A wire network of five cells at flux 1/10 per square

· 1 1 1 ·
2 1 1 1 3
4 5 1 1 ·

Equal digits mark the unit squares of one cell, and thin wires follow the cells' outlines. With f = 1/10 flux quanta per square, bound the lowest eigenvalue λ of (−i d/ds − a)², where a is the vector potential along a wire and junctions are Kirchhoff. In a superconductor, λ sets the Little–Parks shift of Tc.

Bounds are rounded outwards (lower ones down, upper ones up). Percentages come from the printed bounds.

From the picture's lower left corner, the junctions are at A(1, 2), B(4, 2), C(0, 1), D(1, 1), E(4, 1), F(1, 0), G(2, 0). A ring of length P whose flux is δ from an integer costs at least (2πδ/P)². Share out each wire's kinetic energy among rings:

cells enclosed | wires | P | flux | level | share | share×level ≥
1 | AB AD BE DG EG | 12 | 4/5 | π²/900 | 2/3 | 0.00731
2 | AC AD CD | 4 | 1/10 | π²/400 | 1/6 | 0.00411
3 | BE BE′ | 4 | 1/10 | π²/400 | 1/3 | 0.00822
5 | DF DG FG | 4 | 1/10 | π²/400 | 1/6 | 0.00411
2, 4 | AC AD CF DF | 6 | 1/5 | π²/225 | 1/6 | 0.00731
4, 5 | CD CF DG FG | 6 | 1/5 | π²/225 | 1/6 | 0.00731
1, 2, 3, 4, 5 | AB AC BE′ CF EG FG | 16 | 6/5 | π²/1600 | 1/3 | 0.00205

No wire's shares may exceed 1 in all, and each wire collects share×level from every ring through it. The phase θ is for later.

wire | cells beside it | ℓ | θ = 2πf∫x dy | share used | cost per probability
AB | 1 | 5 | −3π/5 | 1 | 0.00731 + 0.00205 = 0.00936
AC | 2 | 2 | 0 | 2/3 | 0.00411 + 0.00731 + 0.00205 = 0.01347
AD | 1, 2 | 1 | −π/5 | 1 | 0.00731 + 0.00411 + 0.00731 = 0.01873
BE | 1, 3 | 1 | −4π/5 | 1 | 0.00731 + 0.00822 = 0.01553
BE′ | 3 | 3 | −π | 2/3 | 0.00822 + 0.00205 = 0.01027
CD | 2, 4 | 1 | 0 | 1/3 | 0.00411 + 0.00731 = 0.01142
CF | 4 | 2 | 0 | 2/3 | 0.00731 + 0.00731 + 0.00205 = 0.01667
DF | 4, 5 | 1 | −π/5 | 1/3 | 0.00411 + 0.00731 = 0.01142
DG | 1, 5 | 2 | −2π/5 | 1 | 0.00731 + 0.00411 + 0.00731 = 0.01873
EG | 1 | 3 | −4π/5 | 1 | 0.00731 + 0.00205 = 0.00936
FG | 5 | 1 | 0 | 2/3 | 0.00411 + 0.00731 + 0.00205 = 0.01347

The cheapest wire bounds the whole, so λ ≥ 0.00936, set by AB and EG. From above, London's trial state has constant modulus. If its phase winds (1, 0, 0, 0, 0) times around the cells, its loop currents 2πj obey Kirchhoff's equations, with lengths as resistances and winding − flux as the source:

12j₁ − j₂ − j₃ − 2j₅ = 1 − 4/5
−j₁ + 4j₂ − j₄ = −1/10
−j₁ + 4j₃ = −1/10
−j₂ + 4j₄ − j₅ = −1/10
−2j₁ − j₄ + 4j₅ = −1/10

Thus j ≈ (0.006563, −0.033722, −0.023359, −0.041451, −0.032081), and Σj×(right side) ≈ 0.014374. Times 4π², over the total length 22, this gives λ ≤ 0.02580. The windings (0, 0, 0, 0, 0) give the next-lowest value, 0.1758.

Solving on each wire gives an exact count. The levels below k² number Σ⌊kℓ/π⌋ plus the negative pivots of the Hermitian matrix with diagonal Σ cot kℓ and off-diagonals −Σexp(iθ)/sin kℓ.

Here every kℓ is below π, so only the pivots count.

k | pivots, A to G | count
0.1557 | 10.5, 9.17, 11.5, 12.4, 2.64, 9.17, 0.0032 | 0
0.1558 | 10.5, 9.17, 11.5, 12.3, 2.63, 9.16, −0.0019 | 1

The count gives 0.024242 ≤ λ ≤ 0.024274. The rings reach 39% of that upper bound, and London's exceeds it by 6.3%.

The three methods at this and other fields:

flux f | rings' bound, best shares | λ | London's bound | windings
1/12 | 0.0141 | 0.0255 to 0.0256 | 0.0261 | (1, 0, 0, 0, 0)
1/10 | 0.00949 | 0.024242 to 0.024274 | 0.0258 | (1, 0, 0, 0, 0)
1/6 | 0.0551 | 0.0851 to 0.0852 | 0.105 | (2, 0, 0, 0, 0)
1/4 | 0.0485 | 0.109 to 0.110 | 0.176 | (2, 0, 0, 0, 0)
1/3 | 0.0291 | 0.144 to 0.145 | 0.280 | (3, 0, 0, 0, 0)
5/12 | 0.0340 | 0.178 to 0.179 | 0.325 | (4, 0, 0, 1, 0)
1/2 | 0.0649 | 0.183 to 0.184 | 0.376 | (4, 0, 1, 1, 0)